Ranking 4 shapes of H₇⁶⁺

Shape I: Sites 1–7 are fixed at (0,0,1), (0,2,1), (1,1,0), (1,1,2), (2,0,1), (2,2,1) and (3,3,2), in units of 2.8/√3.
Shape II: Sites 1–7 are fixed at (0,0,0), (0,0,2), (0,2,2), (1,1,1), (1,1,3), (2,0,2) and (2,2,2), in units of 2.8/√3.
Shape III: Sites 1–7 are fixed at (0,2,1), (1,1,0), (1,1,2), (1,1,4), (2,0,1), (2,2,1) and (2,2,3), in units of 2.8/√3.
Shape IV: Sites 1–7 are fixed at (0,2,0), (1,1,1), (2,0,0), (2,2,0), (2,4,0), (3,3,1) and (4,2,0), in units of 2.8/√3.
Each site holds a proton. An electron in ℝ³ has H = −½Δ − Σ Zᵢ/rᵢ in atomic units, Zᵢ being the 7 charges and rᵢ its distances to them. How do I, II, III and IV rank by the ground energy E, and by E + U with the nuclear repulsion U?

Bounds are rounded outwards (lower ones down, upper ones up). Differences and the percentage come from the printed bounds.

First, each one's point group, its repulsion, and the upper bound from an atomic orbital exp(−Zᵢrᵢ) on the best site:
I (Cs): U = 9/2.8 + 5/√(31.36/3) + 3/√(62.72/3) + 2/√(86.24/3) + 1/5.6 + 1/√(148.96/3) is in [6.1103, 6.1104]. Site 4 feels the potential 4/2.8 + 1/3.23 + 1/4.57 ≈ 1.96, and gives E ≤ −2.43.
II (Cs): U = 9/2.8 + 6/√(31.36/3) + 4/√(62.72/3) + 1/√(86.24/3) + 1/5.6 is in [6.3099, 6.3100]. Site 4 feels the potential 5/2.8 + 1/3.23 ≈ 2.10, and gives E ≤ −2.56.
III (Cs): U = 8/2.8 + 5/√(31.36/3) + 3/√(62.72/3) + 4/√(86.24/3) + 1/√(125.44/3) is in [5.9604, 5.9605]. Site 3 feels the potential 4/2.8 + 2/3.23 ≈ 2.05, and gives E ≤ −2.52.
IV (C₂v): U = 6/2.8 + 4/√(31.36/3) + 5/√(62.72/3) + 4/√(86.24/3) + 2/√(125.44/3) is in [5.5289, 5.5290]. Site 4 feels the potential 2/2.8 + 4/3.23 ≈ 1.95, and gives E ≤ −2.43.

By Lieb's monotonicity theorem, E can't fall if none of the 21 distances shrinks. No matching of equal nuclei does that for any two of I, II, III and IV.

Write E = −k²/2. Relative to −½Δ + k²/2, each k/rᵢ has the eigenvalue 1/n on the nth shell of Sturmians (hydrogen orbitals with exponent k) about its site. Raising these to 1/(N+1) past shell N can only strengthen the attraction, and dropping them only weaken it, so finite matrices enclose E (Birman–Schwinger). The table has these enclosures, and how many of the 6 pairs they order.
N | I | II | III | IV | by E | by E+U | time
2 | [−4.52, −1.45] | [−4.52, −1.46] | [−4.52, −1.39] | [−4.52, −1.25] | 0 | 0 | 0.1 s
4 | [−2.88, −2.35] | [−2.90, −2.42] | [−2.83, −2.24] | [−2.71, −2.02] | 0 | 0 | 0.2 s
6 | [−2.75, −2.62] | [−2.796, −2.728] | [−2.688, −2.592] | [−2.536, −2.435] | 4 | 5 | 0.4 s
8 | [−2.728, −2.698] | [−2.782, −2.758] | [−2.669, −2.641] | [−2.514, −2.481] | 6 | 6 | 1.6 s
10 | [−2.724, −2.710] | [−2.778, −2.766] | [−2.664, −2.650] | [−2.508, −2.490] | 6 | 6 | 6.9 s

With the best bounds above, the differences in E are I − II in [0.042, 0.068], III − I in [0.046, 0.074] and IV − III in [0.142, 0.174]. So II < I < III < IV. The widest enclosure is 7.0% of the least difference between II and IV, 0.258. The single orbitals wrongly put III below I. The differences in E + U are III − IV in [0.257, 0.290], I − III in [0.075, 0.104] and II − I in [0.131, 0.158]. So IV < III < I < II.